Bounds on the spin states of ions of spin 1 and 3/2 joined by a ligand at 135°

The cluster has seven orbitals and nine electrons, with model parameters in eV:
- ion A: orbitals d₁ and d₂ at ε = −4.8; U = 4, J = 0.6
- ligand L: orbitals x and y at ε = −6; U = 4, J = 1.2
- ion B: orbitals d₁, d₂ and d₃ at ε = −7.6; U = 4, J = 0.6
Each atom has Σ εᵢnᵢ + U Σ nᵢ↑nᵢ↓, plus Kanamori's (U − 5J/2)nᵢnⱼ − 2J Sᵢ·Sⱼ + J(c†ᵢ↑c†ᵢ↓cⱼ↓cⱼ↑ + h.c.) for each pair of its orbitals. The hopping −t Σσ (c†ᵢσ cⱼσ + h.c.) has t = 0.55 for A(d₁)–L(x); t = −0.55 for B(d₁)–L(x); t = 0.23 for A(d₁)–L(y) and B(d₁)–L(y).

E(S) is this finite model's lowest energy with total spin S, measured from −35.6 eV, the rounded minimum without hopping. Which spin is lowest, and how much of the Hilbert space does a proof need?

Bounds are rounded outwards (lower ones down, upper ones up, after a tiny safety margin that can shift even round values). Differences and percentages come from the printed numbers.

Write n(s) for an atom with n electrons and spin s. The atomic multiplets used below are
- A: 1(1/2) at −4.8; 2(1) at −7.4; 2(0) at −6.2; 3(1/2) at −5.4
- L: 2(1) at −11.6; 2(0) at −9.2 and −6.8; 3(1/2) at −12; 4(0) at −12
- B: 2(1) at −13; 3(3/2) at −16.2; 3(1/2) at −14.4; 4(1) at −14.2; 4(0) at −13

Sort the states of spin S into classes by the multiplet on each atom. If a state's parts have lengths xₖ, then ⟨H⟩ ≥ Σ fₖxₖ² − 2Σ τₖₗxₖxₗ, where fₖ is class k's atomic energy and τₖₗ, for l < k, is the norm of the hopping between two classes. So this comparison matrix's lowest eigenvalue bounds E(S) from below. H also conserves the parity of the electron count in each of {A(d₁), L(x), L(y), B(d₁)}, A(d₂), B(d₂) and B(d₃), so each parity sector can have its own matrix, and E(S) is at least the least of their bounds. Numerically a lowest state lies in (even, odd, odd, odd) for S = 1/2, 3/2 and 5/2. There the matrix has 19 classes for S = 1/2, 14 classes for S = 3/2 and four classes for S = 5/2, of which the table lists the main ones.

class | A L B | f | τ to earlier rows, S = 1/2 | τ to earlier rows, S = 3/2 | τ to earlier rows, S = 5/2 | x² at the bound, S = 1/2 | true weight
1 | 2(1) 4(0) 3(3/2) | 0 | – | – | – | 0.820 | 0.865
2 | 2(0) 4(0) 3(3/2) | 1.2 | no such state | – | no such state | – | –
3 | 2(1) 4(0) 3(1/2) | 1.8 | – | – | no such state | 0.010 | <10⁻⁵
4 | 2(1) 3(1/2) 4(1) | 2 | 0.596 to 1, 0.596 to 3 | 0.596 to 1, 0.596 to 3 | 0.596 to 1 | 0.089 | 0.066
5 | 3(1/2) 3(1/2) 3(3/2) | 2 | 0.596 to 1 | 0.596 to 1, 0.596 to 2 | 0.596 to 1 | 0.069 | 0.066
6 | 2(0) 4(0) 3(1/2) | 3 | – | no such state | no such state | 0.0001 | <10⁻⁵
7 | 2(0) 3(1/2) 4(1) | 3.2 | 0.596 to 6 | 0.596 to 2 | no such state | 0.0005 | 0.00005
8 | 2(1) 3(1/2) 4(0) | 3.2 | 0.596 to 3 | 0.596 to 3 | no such state | 0.0003 | <10⁻⁵
9 | 3(1/2) 3(1/2) 3(1/2) | 3.8 | 0.596 to 3, 0.596 to 6 | 0.596 to 3 | no such state | 0.001 | 0.00005
10 | 3(1/2) 2(1) 4(1) | 4.4 | 0.596 to 4, 0.344 to 5, 0.516 to 7, 0.596 to 9 | 0.596 to 4, 0.596 to 5, 0.516 to 7, 0.487 to 9 | 0.596 to 4, 0.596 to 5 | 0.004 | 0.0007
11 | 1(1/2) 4(0) 4(1) | 4.6 | 0.730 to 4, 0.422 to 7 | 0.730 to 4, 0.422 to 7 | no such state | 0.002 | 0.0007
12 | 3(1/2) 4(0) 2(1) | 5.2 | 0.688 to 5, 0.487 to 9 | 0.688 to 5, 0.487 to 9 | no such state | 0.001 | 0.0005
13 | 3(1/2) 2(0) 4(1) | 6.8 | 0.516 to 4, 0.487 to 5, 0.298 to 7, 0.344 to 9 | 0.516 to 4, 0.487 to 5, 0.298 to 7, 0.344 to 9 | no such state | 0.002 | 0.001
14 | 3(1/2) 2(0) 4(1) | 9.2 | 0.516 to 4, 0.487 to 5, 0.298 to 7, 0.344 to 9 | 0.516 to 4, 0.487 to 5, 0.298 to 7, 0.344 to 9 | no such state | 0.001 | 0.0004
the rest | … | … | … | … | … | 0.00008 | <0.0001

With their entries unrounded, the whole matrices' lowest eigenvalues are at least −0.3693, −0.4002 and −0.3267. Next, keep all states below a cut in f. Alone they give an upper bound. Keeping their coupling to the rest, whose own block is replaced by floors from its comparison matrix, gives a lower bound. For S = 1/2 the cuts keep 1, 22, 217 and 341 of 490 states. The last row is a verified diagonalization, and the others took 1.1 s in all.

method | E(1/2) | E(3/2) | E(5/2)
classes by charge alone | ≥ −0.6638 | ≥ −0.6635 | ≥ −0.3334
classes by multiplet | ≥ −0.4013 | ≥ −0.4529 | ≥ −0.3334
classes by multiplet and parity | ≥ −0.3693 | ≥ −0.4002 | ≥ −0.3267
cut at 1 eV | [−0.370, 0.001] | [−0.401, 0.001] | [−0.327, 0.001]
cut at 3 eV | [−0.3693, −0.3079] | [−0.3476, −0.3079] | [−0.3176, −0.3079]
cut at 6 eV | [−0.3287, −0.3166] | [−0.3245, −0.3169] | [−0.3176, −0.3175]
cut at 10 eV | [−0.3287, −0.3286] | [−0.3245, −0.3244] | [−0.3176, −0.3175]
all states | [−0.32861, −0.32860] | [−0.32450, −0.32449] | [−0.31752, −0.31751]

For S = 1/2 the multiplet bound in the sector shown misses the last row's upper end by 0.0407 eV, or 12% of |E(1/2)|, which measures the gain from hopping. Making the true state's couplings between classes all negative changes nothing, so the slack comes from its parts not attaining the norms and floors. The ground state is a doublet, and the quartet is 4.10 to 4.12 meV higher. Given its upper bound, the rows down to the cut at 6 eV already exclude the other spins shown. Comparing the bounds by multiplet and parity with each other would wrongly favour S = 3/2. Successive intervals from S = 1/2 are in the ratio 1 : 1.70, where a Heisenberg coupling gives 1 : 5/3 and pure double exchange gives equal ones.

With every hopping scaled, the bound by multiplet and parity and a numerical eigenvector give these brackets.

factor | E(1/2) | E(3/2) | E(5/2) | width/|E(1/2)|
0.25 | [−0.02227, −0.02208] | [−0.02241, −0.02206] | [−0.02208, −0.02202] | 0.86%
0.5 | [−0.0898, −0.0869] | [−0.0920, −0.0865] | [−0.08681, −0.08602] | 3.3%
1.5 | [−0.866, −0.687] | [−0.965, −0.672] | [−0.678, −0.646] | 26%
2 | [−1.587, −1.132] | [−1.731, −1.100] | [−1.101, −1.035] | 40%